Is the CCSD density matrix that of any state? H₃PCl⁺ with P–Cl at 3.9 Å, (8e, 8o)

The model geometry is C3v, with these bond lengths in Å: P–Cl 1.96; each P–H 1.40. Angle: H1–P–H2 108°. From there P–Cl is set to 3.9 Å, the pieces moving rigidly. H is the Coulomb Hamiltonian of 8 electrons in the 8 natural orbitals of a ¹A′ CASSCF/cc-pVDZ solution, with 13 inner orbitals (10 a′, 3 a″) kept full. This finite model is defined by its integrals in double precision, and its lower bounds say nothing about the continuum.

Orbitals (Cs labels; main atomic weights):
1 (a′): σ(P–H); P 3s 59%, H 1s 32%
2 (a′): σ(P–H1); P 3p 49%, H1 1s 32%
3 (a″): σ(P–H2, P–H3); P 3p 49%, H2/H3 1s 48%
4 (a′): σ(P–Cl); Cl 3p 49%, P 3p 42%
5 (a′): σ*(P–Cl); Cl 3p 51%, P 3p 40%
6 (a′): σ*(P–H); H 1s 56%, P 3s 25%
7 (a′): σ*(P–H1); P 3p 48%, H1 1s 33%
8 (a″): σ*(P–H2, P–H3); H2/H3 1s 49%, P 3p 48%

The determinant Φ with occupations |22220000⟩ lies at −801.4737 hartree. E is H's lowest singlet eigenvalue, in millihartree (mEh) from there, and −E will be called the correlation energy. Which positivity conditions do the CCSD moments break, and does that take the CCSD energy below E?

Energy bounds are rounded outwards (lower ones down, upper ones up), and the Hartree–Fock, MP2, CCSD and CCSD(T) energies towards E. The bounds' gaps, and the percentages that follow, come from the printed numbers.

⟨H⟩ is linear in the one- and two-electron density matrices (the moments), so its minimum under conditions that every state obeys is a lower bound, here certified in interval arithmetic. The minimizing moments are called the optimum. With annihilators a, occupations n = a†a and their total N, ⟨B†B⟩ ≥ 0 for any linear combination B of monomials aa (D), a†a† (Q) or a†a (G). For aaa (T1) or a†aa (T2), the three-electron terms cancel in ⟨B†B + BB†⟩ ≥ 0. The moments are spin-invariant, and obey the sum rules ⟨X(N − 8)⟩ = ⟨XS_z⟩ = 0 for X = 1 or a†a.

Full CI (924 ¹A′ functions) gives a state Ψ with the leading weights |22220000⟩ 0.584, |22202000⟩ 0.380, |20220020⟩ 0.0024, |22020002⟩ 0.0024, |11220110⟩ 0.0019, |12120101⟩ 0.0019. Ψ proves E ≤ −191.944 and is numerically exact, so a lower bound's gap to that is its own slack. MP2, CCSD (iterated from the CISD amplitudes) and CCSD(T) are floating-point values for the same H, on the restricted Hartree–Fock solution that Φ relaxes to. Its HOMO–LUMO gap is 0.19 hartree. In mEh from Φ, it lies at −4.828, MP2 at −116.966, CCSD at −188.383 and CCSD(T) at −192.563.

The CCSD moments are symmetrized matrix elements between its left (Λ) and right states. They obey the sum rules and give its energy, but since the two states differ, squares need not be positive. Like the optima, they are uncertified. In this selection, n with no arrow counts both spins, and S is an orbital's spin.
rounded mean of | Ψ | CCSD | DQG+T1+T2 | DQG
n₁ | 1.986 | 1.988 | 1.986 | 1.974
n₂, n₃ | 1.973 | 1.975 | 1.972 | 1.967
n₄ | 1.211 | 1.226 | 1.210 | 1.219
n₅ | 0.791 | 0.774 | 0.791 | 0.785
n₆ | 0.024 | 0.022 | 0.024 | 0.030
n₇, n₈ | 0.021 | 0.020 | 0.022 | 0.029
a†₅↑a†₅↓a₄↓a₄↑ | −0.485 | −0.485 | −0.485 | −0.486
a†₇↑a†₇↓a₂↓a₂↑ | −0.064 | −0.064 | −0.064 | −0.072
a†₆↑a†₆↓a₂↓a₂↑ | −0.042 | −0.042 | −0.042 | −0.052
S₆·S₇ | −0.004 | −0.004 | −0.004 | −0.001

An eigenvalue is the least value of a condition's mean square over B with coefficients of norm 1. For the CCSD moments:
condition | eigenvalue | its operator B
D | −0.00065 | 0.55 a₆↓a₅↑ − 0.55 a₆↑a₅↓ − 0.30 a₆↓a₆↑ − 0.29 a₇↓a₇↑ − 0.29 a₈↓a₈↑ + …
Q | −0.00040 | 0.48 a†₂↑a†₄↓ − 0.48 a†₂↓a†₄↑ + 0.38 a†₂↑a†₂↓ − 0.38 a†₃↑a†₃↓ + 0.36 a†₁↑a†₂↓ + …
G | −0.00091 | 0.33 a†₁↑a₅↑ + 0.33 a†₁↓a₅↓ − 0.29 a†₄↑a₆↑ − 0.29 a†₄↓a₆↓ + 0.28 a†₂↑a₇↑ + …
T1 | −0.00042 | 0.61 a₅↑a₄↓a₄↑ − 0.46 a₆↑a₄↓a₄↑ − 0.36 a₆↑a₅↓a₅↑ − 0.22 a₇↑a₄↓a₂↑ + 0.22 a₈↑a₄↓a₃↑ + …
T2 | −0.0062 | 0.58 a†₄↓a₅↓a₅↑ − 0.44 n₅↑a₄↑ − 0.44 n₅↓a₄↑ + 0.32 n₄↓a₄↑ − 0.18 n₆↓a₄↑ + …

CCSD violates D, for example on orbitals 4 [σ(P–Cl)], 5 [σ*(P–Cl)] and 6 [σ*(P–H)]. Take B₁ = a₄↓a₄↑, B₂ = a₅↓a₅↑ and B₃ = a₆↓a₅↑.
rounded mean of | Ψ | CCSD
B₁†B₁ = n₄↑n₄↓ | 0.60309 | 0.61185
B₂†B₂ = n₅↑n₅↓ | 0.39311 | 0.38537
B₃†B₃ = n₅↑n₆↓ | 0.00491 | 0.00040
B₁†B₂ = a†₄↑a†₄↓a₅↓a₅↑ | −0.48495 | −0.48485
B₁†B₃ = a†₄↑a†₄↓a₆↓a₅↑ | 0.00431 | 0.00735
B₂†B₃ = n₅↑a†₅↓a₆↓ | −0.00180 | −0.00506
For B = 4B₁ + 5B₂ − 8B₃, the last column gives ⟨B†B⟩ = 16×0.61185 + 25×0.38537 + 64×0.00040 − 40×0.48485 − 64×0.00735 + 80×0.00506 = −0.01015, against 0.26159 in Ψ.

CCSD violates Q, for example on orbitals 1 [σ(P–H)], 4 [σ(P–Cl)], 5 [σ*(P–Cl)] and 6 [σ*(P–H)]. Take B₁ = a†₅↑a†₆↑ and B₂ = a†₁↑a†₄↑.
rounded mean of | Ψ | CCSD
B₁†B₁ = (1−n₅↑)(1−n₆↑) = 1 − n₅↑ − n₆↑ + n₅↑n₆↑ | 0.59703 | 0.60184
B₂†B₂ = (1−n₁↑)(1−n₄↑) = 1 − n₁↑ − n₄↑ + n₁↑n₄↑ | 0.00242 | −0.00001
B₁†B₂ = a₆↑a₅↑a†₁↑a†₄↑ = a†₁↑a†₄↑a₆↑a₅↑ | −0.00247 | −0.00391
The last column's −0.00001 for B₂ is already impossible, and the cross term makes it worse. For B = B₁ + 89B₂, ⟨B†B⟩ = 0.60184 − 7921×0.00001 − 178×0.00391 = −0.17335, against 19.32619 in Ψ.

CCSD violates G, for example on orbitals 2 [σ(P–H1)], 4 [σ(P–Cl)], 5 [σ*(P–Cl)], 6 [σ*(P–H)] and 7 [σ*(P–H1)]. Take B₁ = a†₇↑a₄↓, B₂ = a†₂↑a₆↓ and B₃ = a†₂↑a₅↓.
rounded mean of | Ψ | CCSD
B₁†B₁ = n₄↓(1−n₇↑) = n₄↓ − n₄↓n₇↑ | 0.59867 | 0.60352
B₂†B₂ = (1−n₂↑)n₆↓ = n₆↓ − n₂↑n₆↓ | 0.00429 | 0.00393
B₃†B₃ = (1−n₂↑)n₅↓ = n₅↓ − n₂↑n₅↓ | 0.00570 | 0.00038
B₁†B₂ = a†₄↓a₇↑a†₂↑a₆↓ = a†₂↑a†₄↓a₇↑a₆↓ | 0.00569 | 0.00552
B₁†B₃ = a†₄↓a₇↑a†₂↑a₅↓ = a†₂↑a†₄↓a₇↑a₅↓ | −0.00741 | −0.00621
B₂†B₃ = (1 − n₂↑)a†₆↓a₅↓ | 0.00102 | 0.00119
For B = B₁ − 16B₂ + 50B₃, the last column gives ⟨B†B⟩ = 0.60352 + 256×0.00393 + 2500×0.00038 − 32×0.00552 − 100×0.00621 − 1600×0.00119 = −0.14204, against 13.39183 in Ψ.

CCSD violates T1, for example on orbitals 4 [σ(P–Cl)], 5 [σ*(P–Cl)] and 6 [σ*(P–H)]. Take B₁ = a₆↑a₅↓a₅↑, B₂ = a₆↑a₄↓a₄↑ and B₃ = a₅↑a₄↓a₄↑ (braces are anticommutators).
rounded mean of | Ψ | CCSD
{B₁†, B₁} = n₅↑n₅↓n₆↑ + (1−n₅↑)(1−n₅↓)(1−n₆↑) = 1 − n₅↑ − n₅↓ − n₆↑ + n₅↑n₅↓ + n₅↑n₆↑ + n₅↓n₆↑ | 0.59957 | 0.60055
{B₂†, B₂} = n₄↑n₄↓n₆↑ + (1−n₄↑)(1−n₄↓)(1−n₆↑) | 0.39450 | 0.39566
{B₃†, B₃} = n₄↑n₄↓n₅↑ + (1−n₄↑)(1−n₄↓)(1−n₅↑) | 0.00175 | 0.00104
{B₁†, B₂} = [n₆↑ + (1−n₆↑)]a†₅↑a†₅↓a₄↓a₄↑ = a†₅↑a†₅↓a₄↓a₄↑ | −0.48495 | −0.48485
{B₁†, B₃} = [n₅↑ + (1−n₅↑)]a†₅↓a†₆↑a₄↓a₄↑ = a†₅↓a†₆↑a₄↓a₄↑ | −0.00431 | −0.00735
{B₂†, B₃} = [n₄↑n₄↓ − (1−n₄↑)(1−n₄↓)]a†₆↑a₅↑ = −(1 − n₄↑ − n₄↓)a†₆↑a₅↑ | 0.00436 | 0.00816
For B = 4B₁ + 5B₂ − 10B₃, the last column gives ⟨B†B + BB†⟩ = 16×0.60055 + 25×0.39566 + 100×0.00104 − 40×0.48485 + 80×0.00735 − 100×0.00816 = −0.01770, against 0.14142 in Ψ.

CCSD violates T2, for example on orbitals 2 [σ(P–H1)], 4 [σ(P–Cl)] and 5 [σ*(P–Cl)]. Take B₁ = a†₄↓a₅↓a₅↑, B₂ = n₂↑a₄↑, B₃ = n₅↑a₄↑ and B₄ = n₅↓a₄↑, with {B₁†, B₂} = 0.
rounded mean of | Ψ | CCSD
{B₁†, B₁} = (1−n₄↓)n₅↑n₅↓ + n₄↓(1−n₅↑)(1−n₅↓) = n₄↓ − n₄↓n₅↑ − n₄↓n₅↓ + n₅↑n₅↓ | 0.9937 | 0.9959
{B₂†, B₂} = n₂↑n₄↑ + n₂↑(1−n₄↑) | 0.9864 | 0.9876
{B₃†, B₃} = n₄↑n₅↑ + (1−n₄↑)n₅↑ | 0.3955 | 0.3871
{B₄†, B₄} = n₄↑n₅↓ + (1−n₄↑)n₅↓ | 0.3955 | 0.3871
{B₁†, B₃} = a†₅↑a₅↑a₄↑a†₅↑a†₅↓a₄↓ = −a†₅↑a†₅↓a₄↓a₄↑ | 0.4850 | 0.4849
{B₁†, B₄} = a†₅↓a₅↓a₄↑a†₅↑a†₅↓a₄↓ = −a†₅↑a†₅↓a₄↓a₄↑ | 0.4850 | 0.4849
{B₂†, B₃} = n₂↑n₄↑n₅↑ + n₂↑(1−n₄↑)n₅↑ = n₂↑n₅↑ | 0.3896 | 0.3866
{B₂†, B₄} = n₂↑n₄↑n₅↓ + n₂↑(1−n₄↑)n₅↓ = n₂↑n₅↓ | 0.3898 | 0.3867
{B₃†, B₄} = n₄↑n₅↑n₅↓ + (1−n₄↑)n₅↑n₅↓ = n₅↑n₅↓ | 0.3931 | 0.3854
For B = 4B₁ + 3B₂ − 4B₃ − 4B₄, the last column gives ⟨B†B + BB†⟩ = 16×0.9959 + 9×0.9876 + 16×0.3871 + 16×0.3871 − 32×0.4849 − 32×0.4849 − 24×0.3866 − 24×0.3867 + 32×0.3854 = −0.0500, against 0.2664 in Ψ.

The lower bounds L are:
conditions | L | gap over −E | seconds
DQ | −331.182 | 73% | 0.2
DQG | −209.480 | 9.1% | 0.3
DQG+T1 | −196.019 | 2.1% | 0.6
DQG+T1+T2 | −192.233 | 0.15% | 5.0
Each comes with an identity ⟨H⟩ − L = a sum of squares, which holds for any moments that obey the sum rules. Split by condition, the certificates found give, in mEh:
certificate | moments | D | Q | G | T1 | T2 | rounding | ⟨H⟩ − L
DQ | Ψ | 68.484 | 70.753 | – | – | – | 0.001 | 139.238
DQ | CCSD | 69.873 | 72.927 | – | – | – | −0.001 | 142.799
DQG | Ψ | 3.973 | 2.986 | 10.576 | – | – | 0.001 | 17.536
DQG | CCSD | 4.439 | 3.478 | 13.181 | – | – | −0.001 | 21.097
DQG+T1 | Ψ | 0.101 | 0.287 | 0.771 | 2.916 | – | 0.000 | 4.075
DQG+T1 | CCSD | 0.258 | 0.459 | 2.827 | 4.093 | – | −0.001 | 7.636
DQG+T1+T2 | Ψ | 0.007 | 0.017 | 0.009 | 0.002 | 0.253 | 0.001 | 0.289
DQG+T1+T2 | CCSD | 0.116 | 0.252 | 0.162 | 0.040 | 3.281 | −0.001 | 3.850

CCSD is at least 3.561 mEh above E (about 1.9% of −E), although no state has its moments. Only DQG+T1+T2 shows that CCSD(T) is below E, and puts it at least 0.330 mEh below (about 0.17% of −E). MP2 is at least 74.978 mEh above E (about 39% of −E).